Partition function of an Ising antiferromagnet on a 3×5 patch of the triangular lattice

Spins σ = ±1 on sites a to o have H = −ΣJσσ′ over 30 bonds.
J = −1: ab, af, ag, bc, bg, bh, cd, ch, ci, de, di, dj, ej, fg, fk, fl, gh, gl, gm, hi, hm, hn, ij, in, io, jo, kl, lm, mn, no
Bound ln Z at kT = 1.

Bounds are rounded outwards (lower ones down, upper ones up), and the gaps between them come from the printed numbers.

As a trial state, keep only the tree ab, af, bc, cd, de, fk, gh, gl, hi, ij, jo, kl, mn, no. Correlations multiply along it, with t = tanh(1) = 0.7616, so the other bonds' J⟨σσ⟩ are: ag via fkl, −t⁴; bg via afkl, t⁵; bh via afklg, −t⁶; ch via bafklg, t⁷; ci via bafklgh, −t⁸; di via cbafklgh, t⁹; dj via cbafklghi, −t¹⁰; ej via dcbafklghi, t¹¹; fg via kl, t³; fl via k, −t²; gm via hijon, −t⁶; hm via ijon, t⁵; hn via ijo, −t⁴; in via jo, t³; io via j, −t²; lm via ghijon, t⁷. Gibbs–Bogoliubov adds (−2t² + 2t³ − 2t⁴ + 2t⁵ − 2t⁶ + 2t⁷ − t⁸ + t⁹ − t¹⁰ + t¹¹)/T to 15 ln 2 + 14 ln cosh(1), so ln Z ≥ 15.897. Retuning the tree's correlations gives 16.086, with gl moving most, to −0.90.

If a random tree contains each bond with probability ρ, then H is the mean of tree models with couplings J/ρ, and convexity bounds ln Z from above. With the three trees
af, bc, ch, ci, de, dj, fg, gh, gl, ij, in, kl, mn, no
ab, ag, bh, cd, di, ej, fk, fl, gm, hn, in, io, jo, lm
ag, bc, bg, cd, ci, ej, fg, fk, hi, hm, io, jo, kl, no
equally likely, ln Z ≤ 15 ln 2 + 6 ln cosh(3) + 8 ln cosh(3/2) ≤ 31.097. Over all 2,844,577 spanning trees, ρ is the effective resistance: it runs from about 0.39 on gh to about 0.61 on de. The unrounded values give 30.929.

Any n sites can hold Σρ ≤ n − 1, and within that limit the best ρ evens out |J|/ρ. Taking the densest part each time, and then contracting it, gives the bonds among a, b, c, d, f, g, h, i, j, l, m, n, o, with Σ|J| = 26 for twelve tree bonds; then de, ej, fk, kl, with Σ|J| = 4 for two tree bonds. So ln Z ≤ 15 ln 2 + 12 ln cosh(13/6) + 2 ln cosh(2) ≤ 30.886, whatever the signs.

Splitting Z by the relative signs of some spins merges them into one, which feels the sum of their fields. Each line bounds one branch's ln Z with its own best ρ, after any constant ΣJσσ′/T among the merged spins.
b = h: field −a − 2c − 2g − i − m − n; −1 + 14 ln 2 + 11 ln cosh(25/11) + 2 ln cosh(2) ≤ 28.84561
b = −h: field −a + i + m + n; 1 + 14 ln 2 + 13 ln cosh(25/13) ≤ 26.96793
b = h = g: field −2a − 2c − f − i − l − 2m − n; −3 + 13 ln 2 + 10 ln cosh(23/10) + 2 ln cosh(2) ≤ 24.8295
b = h = −g: field −2c + f − i + l − n; 1 + 13 ln 2 + 6 ln cosh(13/6) + ln cosh(2) + 4 ln cosh(7/4) + ln cosh(1) ≤ 25.0355
b = −h = g: field −2a − f + i − l + n; 1 + 13 ln 2 + 4 ln cosh(2) + 8 ln cosh(15/8) ≤ 24.9518
b = −h = −g: field f + i + l + 2m + n; 1 + 13 ln 2 + 11 ln cosh(2) + ln cosh(1) ≤ 25.0198
b = h = g = m: field −2a − 2c − f − i − 2l − 2n; −5 + 12 ln 2 + 9 ln cosh(7/3) + 2 ln cosh(2) ≤ 20.8137
b = h = g = −m: field −2a − 2c − f − i; −1 + 12 ln 2 + 9 ln cosh(2) + 2 ln cosh(3/2) ≤ 20.9537
b = h = −g = m: field −2c + f − i − 2n; 1 + 12 ln 2 + 6 ln cosh(7/3) + ln cosh(2) + 2 ln cosh(3/2) + 2 ln cosh(1) ≤ 23.1185
b = h = −g = −m: field −2c + f − i + 2l; 1 + 12 ln 2 + 10 ln cosh(2) + ln cosh(1) ≤ 23.0016
b = −h = g = m: field −2a − f + i − 2l; 1 + 12 ln 2 + 3 ln cosh(7/3) + ln cosh(2) + 6 ln cosh(11/6) + ln cosh(1) ≤ 23.0178
b = −h = g = −m: field −2a − f + i + 2n; 1 + 12 ln 2 + 9 ln cosh(2) + 2 ln cosh(3/2) ≤ 22.9537
b = −h = −g = m: field f + i; 3 + 12 ln 2 + 6 ln cosh(11/6) + 2 ln cosh(3/2) + 3 ln cosh(1) ≤ 21.3226
b = −h = −g = −m: field f + i + 2l + 2n; −1 + 12 ln 2 + 10 ln cosh(2) + ln cosh(1) ≤ 21.0016
The table sums Z over these branches and those of further splits, giving each its own retuned tree for the lower bound. The spins are picked greedily for the upper bound, in an untimed search. Gaps are relative to ln Z − 15 ln 2, which by enumeration is 7.186.
spins merged | ln Z ≥ | ln Z ≤ | gap | time
bh | 16.359 | 28.988 | 176% | 0.2 s
bhg | 16.569 | 26.349 | 136% | 0.3 s
bhgm | 16.876 | 24.540 | 107% | 0.5 s
bhgmi | 17.011 | 23.689 | 93% | 0.8 s
bhgmij | 17.199 | 21.810 | 64% | 1 s
bhgmijd | 17.393 | 19.974 | 36% | 2 s
bhgmijdf | 17.447 | 18.874 | 20% | 4 s

Of 16 rings of 3 bonds, all are frustrated; of 18 rings of 4 bonds, none is frustrated. Enumeration gives the levels −14 (×2), −12 (×108), −10 (×740), −8 (×1820), … and ln Z = 17.583. Bethe's choice ρ = 1 gives 23.411, which the bounds already show to be too high. At other temperatures, without branching, ln Z is bounded as follows.
T | tree ≥ | exact | reweighted ≤
4 | 10.81 | 11.14 | 12.32
2 | 11.96 | 12.83 | 17.25
1/2 | 28.82 | 29.44 | 60.70
1/4 | 56.69 | 56.71 | 120.70